An electron in a spherical cavity with a metal wall: local-energy bounds

In effective atomic units, H = −½∇² − 0.75/(2.25 − r²) acts in the 3D continuum region r < 1.5, with ψ = 0 at r = 1.5. The potential is the attraction to the electron's image in the grounded wall. Bound E, the lowest level with ℓ = 0, from both sides. Levels are counted within that sector.

Bounds are rounded outwards (lower ones down, upper ones up). Gaps come from the printed numbers.

Put r = 1.5x and write the radial function as f(x). On 0 < x < 1,
  Hf = [−(2x − 2x³)f″ − (4 − 4x²)f′ − 3x f]/(9x − 9x³).
The boundary condition is f(1) = 0. If f > 0 inside, E lies between the extremes of the local energy e = Hf/f (Barta). For e to stay finite, f needs f′(0) = 0 and f″(1) = −(5/4)f′(1).

Degree 3 allows:
  f = (1 − x)(7 + 7x − 6x²) = 7 − 13x² + 6x³,
  f′ = −26x + 18x²,
  f″ = −26 + 36x,
  (9x − 9x³)·Hf = 135x − 144x² − 117x³ + 126x⁴,
  e = (15 + 14x)/(7 + 14x + x² − 6x³).
Expand both polynomials in x^j(1 − x)^(3 − j):
j | numerator | denominator | ratio
0 | 15 | 7 | 2.143
1 | 59 | 35 | 1.686
2 | 73 | 50 | 1.460
3 | 29 | 16 | 1.813
The denominators are positive, so f has no other zero and e is a weighted mean of the ratios. Rows 2 and 0 prove 1.460 ≤ E ≤ 2.143. Subdivision sharpens that to 1.617 ≤ E ≤ 2.143, with e least near x = 0.60.

Degree 7 does better:
  f = (1 − x)(265 + 265x − 133x² − 132x³ + 24x⁴ + 32x⁵ − 9x⁶) = 265 − 398x² + x³ + 156x⁴ + 8x⁵ − 41x⁶ + 9x⁷,
  f′ = −796x + 3x² + 624x³ + 40x⁴ − 246x⁵ + 63x⁶,
  f″ = −796 + 6x + 1872x² + 160x³ − 1230x⁴ + 378x⁵,
  (9x − 9x³)·Hf = 3981x − 24x² − 9822x³ − 459x⁴ + 9216x⁵ − 552x⁶ − 3321x⁷ + 981x⁸,
  e = (1327 + 2646x + 691x² − 1417x³ − 453x⁴ + 327x⁵)/(795 + 1590x + 396x² − 795x³ − 324x⁴ + 168x⁵ + 69x⁶ − 27x⁷).
Expand both polynomials in x^j(1 − x)^(7 − j):
j | numerator | denominator | ratio
0 | 1327 | 795 | 1.66918
1 | 11935 | 7155 | 1.66806
2 | 44434 | 26631 | 1.66851
3 | 88173 | 52860 | 1.66805
4 | 100154 | 60081 | 1.66698
5 | 64933 | 38931 | 1.66790
6 | 22247 | 13338 | 1.66794
7 | 3121 | 1872 | 1.66720
Rows 4 and 0, rounded outwards, prove 1.66698 ≤ E ≤ 1.66919.

The next level in the sector is Δ ≈ 6.47 higher. Polynomials fitted to flatten e about a numerical solution's energy, checked exactly, give:
degree | lower | upper | gap/Δ | seconds
5 | 1.660 | 1.676 | 0.0025 | 0.008
7 | 1.66776 | 1.66792 | 2.5e-5 | 0.01
9 | 1.66783830 | 1.66783930 | 1.5e-7 | 0.01

At E ≈ 1.668 the eigenfunction's series begins 1 − 1.50x² + 0.601x⁴, and f/265 begins 1 − 1.50x² + 0.00377x³ + 0.589x⁴ + 0.0302x⁵. The printed f of degree 7 has ⟨r⟩ ≈ 0.7655, against 0.7655 for the eigenfunction (both uncertified). Its bounds are 3.4e-4 Δ apart, while its mean energy is only 1.0e-9 Δ above E (from unrounded values).

The sector's lowest level of H + gr² is concave in g, with slope ⟨r²⟩. Local-energy bounds put it above 1.73363 at g = 0.1, above 1.60150 at g = −0.1 and below 1.66784 at g = 0. The two chords give 0.6579 ≤ ⟨r²⟩ ≤ 0.6634.